A correlation in the repulsive lattice gas on the Shastry–Sutherland lattice with two types of bond

The infinite Shastry–Sutherland lattice has sites A, B, C and D in each cell (x,y). With a bare letter meaning cell 0, the bonds of type 1 are the translates of A–B, A–B(−1,0), A–C, A–C(0,−1), A–D(−1,−1), B–D, B–D(0,−1), C–D and C–D(−1,0); those of type 2 are the translates of B–C. Each site holds n = 0 or 1 particles. The Boltzmann weight has a factor (3/4)^(nᵢnⱼ) for each bond of type 1, (1/4)^(nᵢnⱼ) for each bond of type 2 and 4^nᵢ for each site. Bound ⟨nᵢnⱼ⟩ on sites B and D(0,−1), averaged over the lattice's symmetries, in any periodic Gibbs state.

Bounds are rounded outwards (lower ones down, upper ones up), and the gaps between them come from the printed numbers.

Averaging over lattice symmetries keeps a state Gibbs. In a Gibbs state any finite set of free sites has Boltzmann probabilities given its boundary (the Dobrushin–Lanford–Ruelle equations), but the boundary's distribution is unknown. So any quantity's average lies between its least and greatest conditional mean, and terms that average to zero by symmetry may be added to it first. The tables give these conditional means, with one boundary state for each distinct row of means, and in each ⟨X⟩ is the wanted average.

Let site 0 = B be free, with the boundary 1 = A, 2 = A(1,0), 3 = D, 4 = D(0,−1), 5 = C. Take X = (n₀n₂ + n₀n₄)/2, Y = n₀ and V = n₅. By symmetry ⟨Y⟩ = ⟨V⟩.
boundary | odds 0:1 | X | Y | V | X − (1/4)(Y − V)
00000 | 1:4 | 0 | 4/5 | 0 | −0.200
00001 | 1:1 | 0 | 1/2 | 1 | 0.125
00010 | 1:3 | 3/8 | 3/4 | 0 | 0.188
00011 | 4:3 | 3/14 | 3/7 | 1 | 0.357
00100 | 1:3 | 0 | 3/4 | 0 | −0.188
00101 | 4:3 | 0 | 3/7 | 1 | 0.143
00110 | 4:9 | 9/26 | 9/13 | 0 | 0.173
00111 | 16:9 | 9/50 | 9/25 | 1 | 0.340
01010 | 4:9 | 9/13 | 9/13 | 0 | 0.519
01011 | 16:9 | 9/25 | 9/25 | 1 | 13/25
01110 | 16:27 | 27/43 | 27/43 | 0 | 0.471
01111 | 64:27 | 27/91 | 27/91 | 1 | 0.473
10100 | 4:9 | 0 | 9/13 | 0 | −0.173
10101 | 16:9 | 0 | 9/25 | 1 | 0.160
10110 | 16:27 | 27/86 | 27/43 | 0 | 0.157
10111 | 64:27 | 27/182 | 27/91 | 1 | 0.324
11110 | 64:81 | 81/145 | 81/145 | 0 | 0.419
11111 | 256:81 | 81/337 | 81/337 | 1 | 0.430
X is least at 00000, 00001 and four other rows, so ⟨X⟩ ≥ 0. X − (1/4)(Y − V) is greatest at 01011, so ⟨X⟩ ≤ 13/25.

Let sites 0 = B and 1 = C be free, with the boundary 2 = A, 3 = A(1,0), 4 = D, 5 = D(0,−1), 6 = A(0,1), 7 = D(−1,0). Take X = (n₀n₃ + n₀n₅ + n₁n₆ + n₁n₇)/4, Y = (n₂ + n₄)/2 and V = (n₃ + n₅ + n₆ + n₇)/4. By symmetry ⟨Y⟩ = ⟨V⟩.
boundary | odds 00:01:10:11 | X | Y | V | X + (1/3)(Y − V)
000000 | 1:4:4:4 | 0 | 0 | 0 | 0
000001 | 1:3:4:3 | 3/22 | 0 | 1/4 | 0.053
000011 | 4:9:16:9 | 9/38 | 0 | 1/2 | 0.070
000101 | 4:12:12:9 | 21/74 | 0 | 1/2 | 0.117
000111 | 16:36:48:27 | 201/508 | 0 | 3/4 | 0.146
001000 | 4:12:12:9 | 0 | 1/2 | 0 | 0.167
001001 | 16:36:48:27 | 63/508 | 1/2 | 1/4 | 0.207
001011 | 64:108:192:81 | 189/890 | 1/2 | 1/2 | 0.212
001101 | 64:144:144:81 | 225/866 | 1/2 | 1/2 | 0.260
001111 | 256:432:576:243 | 0.3598 | 1/2 | 3/4 | 0.276
010111 | 64:144:144:81 | 225/433 | 0 | 1 | 0.186
011111 | 1024:1728:1728:729 | 0.472 | 1/2 | 1 | 0.305
101000 | 64:144:144:81 | 0 | 1 | 0 | 0.333
101001 | 256:432:576:243 | 0.112 | 1 | 1/4 | 0.362
101011 | 1024:1296:2304:729 | 0.189 | 1 | 1/2 | 0.356
101101 | 1024:1728:1728:729 | 0.236 | 1 | 1/2 | 0.403
101111 | 4096:5184:6912:2187 | 0.3243 | 1 | 3/4 | 0.408
111111 | 16384:20736:20736:6561 | 0.4238 | 1 | 1 | 0.4238
X is least at 000000, 001000 and 101000, so ⟨X⟩ ≥ 0. X + (1/3)(Y − V) is greatest at 111111, so ⟨X⟩ ≤ 0.4238.

Using every such identity gives a linear program for the boundary states' probabilities. Each row below adds one set of free sites, which replaces any that it contains. Gaps are relative to |⟨nᵢnⱼ⟩|, which is 0.304 at the last row's midpoint.
region added | unknowns | ⟨nᵢnⱼ⟩ ≥ | ⟨nᵢnⱼ⟩ ≤ | gap | time
each single site | 40 | 0.277 | 0.321 | 14% | 0.02 s
D(−1,−1), A | 44 | 0.278 | 0.320 | 14% | 0.01 s
B, C | 48 | 0.295 | 0.316 | 6.9% | 0.01 s
B(−1,0), A | 176 | 0.2994 | 0.3094 | 3.3% | 0.04 s
D(−1,−1), B(−1,0), A | 168 | 0.2998 | 0.3094 | 3.2% | 0.03 s
B(−1,0), C(−1,0), A | 400 | 0.3026 | 0.3053 | 0.89% | 0.1 s
B(−1,0), D(−1,0), A, C | 536 | 0.3033 | 0.3046 | 0.43% | 0.3 s
B(−1,0), D(−1,0), A, C, A(0,1) | 768 | 0.3033 | 0.3045 | 0.39% | 1 s
D(−1,−1), B(−1,0), D(−1,0), A, C, A(0,1) | 784 | 0.3034 | 0.3045 | 0.36% | 0.8 s
B(−1,0), D(−1,0), A, C, D, A(0,1), B(0,1) | 1,328 | 0.30349 | 0.30437 | 0.29% | 6 s

In row 8, the range is [0.1651, 0.4726] from one region and its own symmetries alone, [0.2932, 0.3147] with identities between single sites and [0.3033, 0.3046] with those between pairs. With the weight (3/4)^(nᵢnⱼ) changed to w^(nᵢnⱼ), row 8 gives [0.1102, 0.1173] at w = 2/5, [0.2077, 0.2114] at w = 3/5, [0.3635, 0.3640] at w = 5/6 and [0.4212, 0.4214] at w = 10/11.